The spinless Salpeter equation for two quarks of mass 0.5 GeV in the Cornell potential

In the continuum in three dimensions (ħ = c = 1, r in GeV⁻¹), H = 2√(p² + 0.25) + V(r), with V = −0.25/r + 0.15r. Bound the lowest level E for ℓ = 0, 1 and 2. Gaps are relative to the kinetic energy, without the rest mass.

Bounds are rounded outwards (lower ones down, upper ones up). Gaps and other percentages come from the printed numbers.

Two local substitutes for the root give lower bounds. One is Herbst's inequality, which in the sector ℓ is |p| ≥ C/r with C = 2Γ(ℓ/2 + 1)²/Γ(ℓ/2 + ½)². It's applied after √(p² + 0.25) ≥ s|p| + 0.5√(1 − s²) for any s in [0, 1]. The other uses that the square root is operator monotone: for any φ(r), 0.25 + p² ≥ M = 0.25 + φ′ + (2ℓ + 2)φ/r − φ², so H ≥ V + 2√M if M ≥ 0. From above, the root lies below each tangent (0.25 + p² + μ²)/(2μ), which gives a Schrödinger operator, and Ritz's method can take it exactly in momentum space. All bounds are proved in interval arithmetic. Brackets show the gap to the best bound on the other side.

For ℓ = 0, where the kinetic energy is about 0.338 (uncertified):
- With C = 2/π and s = 0.58, V + 1.16C/r ≥ 0.5413, with its minimum at r ≈ 1.8, and the mass adds about 0.8146, so E ≥ 1.355 (93%).
- φ = 0.5/r gives M = 0.25/r² + 0.25 and E ≥ 1.259 (122%), tightest at r ≈ 1.5.
- φ = 0.07/r + 0.222r e^(−0.2r) gives M = 0.0651/r² + 0.25 + 0.63492e^(−0.2r) − 0.0444r e^(−0.2r) − 0.049284r²e^(−0.4r) and E ≥ 1.627 (13%), tightest at r ≈ 0.54 and 3.4.
- φ = 0.13/r + 0.142r e^(−0.2r) + 0.49r/√(100 + r²) gives M = 0.1131/r² + 0.25 + 0.38908e^(−0.2r) − 0.0284r e^(−0.2r) + 1.3426/√(100 + r²) − 0.020164r²e^(−0.4r) − 0.13916r²e^(−0.2r)/√(100 + r²) − 0.2401r²/(100 + r²) − 0.49r²/(100 + r²)^(3/2) and E ≥ 1.647 (7.1%), tightest at r ≈ 1.1 and 4.3.
- The best φ solves a Klein–Gordon problem: a validated node count shows 0.25 + p² ≥ max(1.6636 − V, 0)²/4, so E ≥ 1.6636 (2.1%).
- The nonrelativistic tangent μ = 0.5 adds 1 to the level of p²/0.5 + V, at most 0.74061, so E ≤ 1.7407 (23%).
- The tangent μ = 0.67 adds about 1.04313 to the level of p²/0.67 + V, at most 0.65323, so E ≤ 1.6964 (9.7%).
- The radial function e^(−0.5r) has ⟨V⟩ = 13/40 ≈ 0.32500 and ⟨p²⟩ = 0.25, so Jensen's inequality would put its kinetic term below 1.41422. Its momentum density, ∝ p²/(p² + 0.25)⁴, gives about 1.35812, so E ≤ 1.6832 (5.8%).
- Polynomials of 4, 6 and 8 terms times e^(−r) give E ≤ 1.670879, 1.670857 and 1.670850 (1.7 s).
So 1.6636 ≤ E ≤ 1.670850, a gap of 2.1%. The last Ritz step gained under 0.1% of that.

For ℓ = 1, where the kinetic energy is about 0.444 (uncertified):
- With C = π/2 and s = 0.67, V + 1.34C/r ≥ 1.0549, with its minimum at r ≈ 3.5, and the mass adds about 0.7424, so E ≥ 1.797 (55%).
- φ = 1.5/r gives M = 2.25/r² + 0.25 and E ≥ 1.770 (61%), tightest at r ≈ 3.4.
- φ = 0.02/r + 0.5r/√(4 + r²) gives M = 0.0596/r² + 0.25 + 2.48/√(4 + r²) − 0.25r²/(4 + r²) − 0.5r²/(4 + r²)^(3/2) and E ≥ 1.977 (14%), tightest at r ≈ 4.1.
- φ = 1/r + 0.44r/√(4 + r²) − 1.32e^(−0.5r) gives M = 2/r² + 0.25 + 1.32/√(4 + r²) − 2.64e^(−0.5r)/r + 0.66e^(−0.5r) − 0.1936r²/(4 + r²) + 1.1616r e^(−0.5r)/√(4 + r²) − 0.44r²/(4 + r²)^(3/2) − 1.7424e^(−r) and E ≥ 2.004 (8.4%), tightest at r ≈ 4.9.
- The best φ gives E ≥ 2.0372 (0.93%).
- The nonrelativistic tangent μ = 0.5 adds 1 to the level of p²/0.5 + V, at most 1.14086, so E ≤ 2.1409 (23%).
- The tangent μ = 0.72 adds about 1.06722 to the level of p²/0.72 + V, at most 0.99673, so E ≤ 2.0640 (6.0%).
- The radial function r e^(−0.56r) has ⟨V⟩ = 1679/2800 ≈ 0.59964 and ⟨p²⟩ = 0.3136, so Jensen's inequality would put its kinetic term below 1.50147. Its momentum density, ∝ p⁴/(p² + 0.3136)⁶, gives about 1.45691, so E ≤ 2.0566 (4.4%).
- Polynomials of 4, 6 and 8 terms times r e^(−1.2r) give E ≤ 2.043255, 2.041342 and 2.041337 (1.9 s).
So 2.0372 ≤ E ≤ 2.041337, a gap of 0.93%. The last Ritz step gained 0.12% of that.

For ℓ = 2, where the kinetic energy is about 0.549 (uncertified):
- With C = 8/π and s = 0.73, V + 1.46C/r ≥ 1.4424, with its minimum at r ≈ 4.8, and the mass adds about 0.6834, so E ≥ 2.125 (38%).
- φ = 2.5/r gives M = 6.25/r² + 0.25 and E ≥ 2.111 (41%), tightest at r ≈ 4.7.
- φ = 0.14/r + 12.5r/(100 + r²) gives M = 0.6804/r² + 0.25 + 84/(100 + r²) − 181.25r²/(100 + r²)² and E ≥ 2.319 (2.6%), tightest at r ≈ 6.3.
- φ = 0.23/r + 8.6r/(100 + r²) + 12.17r/(400 + r²) gives M = 1.0971/r² + 0.25 + 56.244/(100 + r²) + 79.5918/(400 + r²) − 91.16r²/(100 + r²)² − 209.324r²/((100 + r²)(400 + r²)) − 172.4489r²/(400 + r²)² and E ≥ 2.3266 (1.2%), tightest at r ≈ 3.5 and 6.7.
- The best φ gives E ≥ 2.3302 (0.59%).
- The nonrelativistic tangent μ = 0.5 adds 1 to the level of p²/0.5 + V, at most 1.46987, so E ≤ 2.4699 (25%).
- The tangent μ = 0.77 adds about 1.09468 to the level of p²/0.77 + V, at most 1.26082, so E ≤ 2.3555 (4.6%).
- The radial function r² e^(−0.63r) has ⟨V⟩ = 937/1200 ≈ 0.78083 and ⟨p²⟩ = 0.3969, so Jensen's inequality would put its kinetic term below 1.60861. Its momentum density, ∝ p⁶/(p² + 0.3969)⁸, gives about 1.56707, so E ≤ 2.3479 (3.2%).
- Polynomials of 4, 6 and 8 terms times r² e^(−r) give E ≤ 2.333525, 2.333442 and 2.333440 (1.9 s).
So 2.3302 ≤ E ≤ 2.333440, a gap of 0.59%. The last Ritz step gained under 0.1% of that.

The step from ℓ = 0 to ℓ = 1 is therefore between 0.366 and 0.378 GeV.